Seven quantum particles joined as a network of 11 bonds: bounds from springs

Seven distinguishable particles of mass 1 move in the three-dimensional continuum at zero total momentum. They are bonded along 16, 17, 25, 27, 35, 36, 37, 45, 46, 47, 56, and H = Σpᵢ²/2mᵢ + Σ_bonds v(r), with ħ = 1. Bound the ground-state energy E for v = −1/r and v = r⁴.

Bounds are rounded outwards (lower ones down, upper ones up), and the constants in their formulas in the safe direction. Percentages come from the printed numbers.

If the kinetic energy is at least Σap², with each p conjugate to its bond, then E is at least the sum of the lowest levels e(a) of ap² + v. The naive split divides each particle's 1/2m equally among its bonds. Any springs kr²/2 on the bonds give a split that wastes nothing: if their ground state has ⟨r²⟩ = (3/2)D on a bond, then a = kD²/2 and p = Σₗ⟨rₗ·r⟩pₗ/⟨r²⟩ (optimized Hall–Post). In the tables D, a and e are rounded down in turn, and sums count each bond of a row. For k = 1 the normal modes' z = ω² solve (z − 3)(z² − 7z + 9)(z³ − 12z² + 44z − 49) = 0, and are 1.70, 2.14, 3, 3.75, 5.30, 6.11, so Σω = ΣD ≈ 11.21.
bonds | naive a | D | a
16, 25 | 1/4 + 1/8 = 3/8 | 1.09219 | 0.59643
17, 27 | 1/4 + 1/8 = 3/8 | 1.09120 | 0.59535
35, 36, 45, 46 | 1/6 + 1/8 = 7/24 | 0.97848 | 0.47871
37, 47 | 1/6 + 1/8 = 7/24 | 1.00160 | 0.50160
56 | 1/8 + 1/8 = 1/4 | 0.92450 | 0.42735

For v = −1/r, scaling gives e(a) = −0.25/a. The best springs obey k ∝ 1/D^(3/2), solved by iteration (0.06 s) and rounded.
bond | naive e | e at k = 1 | tuned k | D | a | e
16 (×2) | −0.6667 | −0.4192 | 0.61 | 1.3520 | 0.5575 | −0.4485
17 (×2) | −0.6667 | −0.4200 | 0.6 | 1.3704 | 0.5633 | −0.4439
35 (×4) | −0.8572 | −0.5223 | 0.89 | 1.0503 | 0.4908 | −0.5094
37 (×2) | −0.8572 | −0.4985 | 0.8 | 1.1305 | 0.5112 | −0.4891
56 | −1.0000 | −0.5851 | 1 | 0.9745 | 0.4748 | −0.5266
Summing over bonds gives E ≥ −8.8100 (naive), −5.3497 (k = 1) and −5.3272 (tuned k). Parabolas α + 0.103 kr²/2 that touch v lie above it, so envelope theory gives Σα + (3/2)Σω ≤ −7.0926 + 14.7252 × √0.103, and E ≤ −2.3667. A Gaussian with variances sD has ⟨H⟩ ≤ 3.6813/s − 8.1586/√s, so E ≤ −4.5203 at s = 0.814. Write it as exp(−ρ²/4s). Any function of this hyperradius ρ sees at most −0.81807∇² − 33.147/ρ in 18 dimensions, the operator that reproduces those terms, so E ≤ −4.6472.
Thus −5.3272 ≤ E ≤ −4.6472. Relative to the best upper bound, the three splits fall short by 90%, 15% and 15%, and the envelope misses by 49%. Tuning the springs closes 3% of the gap left at k = 1.

For v = r⁴, scaling gives e(a) ≥ 3.79967 a^(2/3). The best springs obey k ∝ D, solved by iteration (0.06 s) and rounded.
bond | naive e | e at k = 1 | tuned k | D | a | e
16 (×2) | 1.975 | 2.69227 | 1 | 1.10120 | 0.60632 | 2.72195
17 (×2) | 1.975 | 2.68902 | 1 | 1.09731 | 0.60204 | 2.70912
35 (×4) | 1.671 | 2.32520 | 0.92 | 1.01776 | 0.47648 | 2.31797
37 (×2) | 1.671 | 2.39874 | 0.94 | 1.03050 | 0.49910 | 2.39076
56 | 1.507 | 2.15576 | 0.88 | 0.96749 | 0.41185 | 2.10331
Summing over bonds gives E ≥ 19.433 (naive), 27.01662 (k = 1) and 27.01885 (tuned k). Parabolas α + 3.52 kr²/2 that touch v lie below it, so envelope theory gives Σα + (3/2)Σω ≥ −7.688 + 16.396 × √3.52, and E ≥ 23.073. A Gaussian with variances sD has ⟨H⟩ ≤ 4.0992/s + 180.56 s², so E ≤ 27.360 at s = 0.225. Functions of its hyperradius see at most −0.91094∇² + 0.50156 ρ⁴ in 18 dimensions, so E ≤ 27.270.
Thus 27.01885 ≤ E ≤ 27.270. Relative to the best upper bound, the three splits fall short by 29%, 0.93% and 0.92%, and the envelope misses by 15%. Tuning the springs closes under 1% of the gap left at k = 1.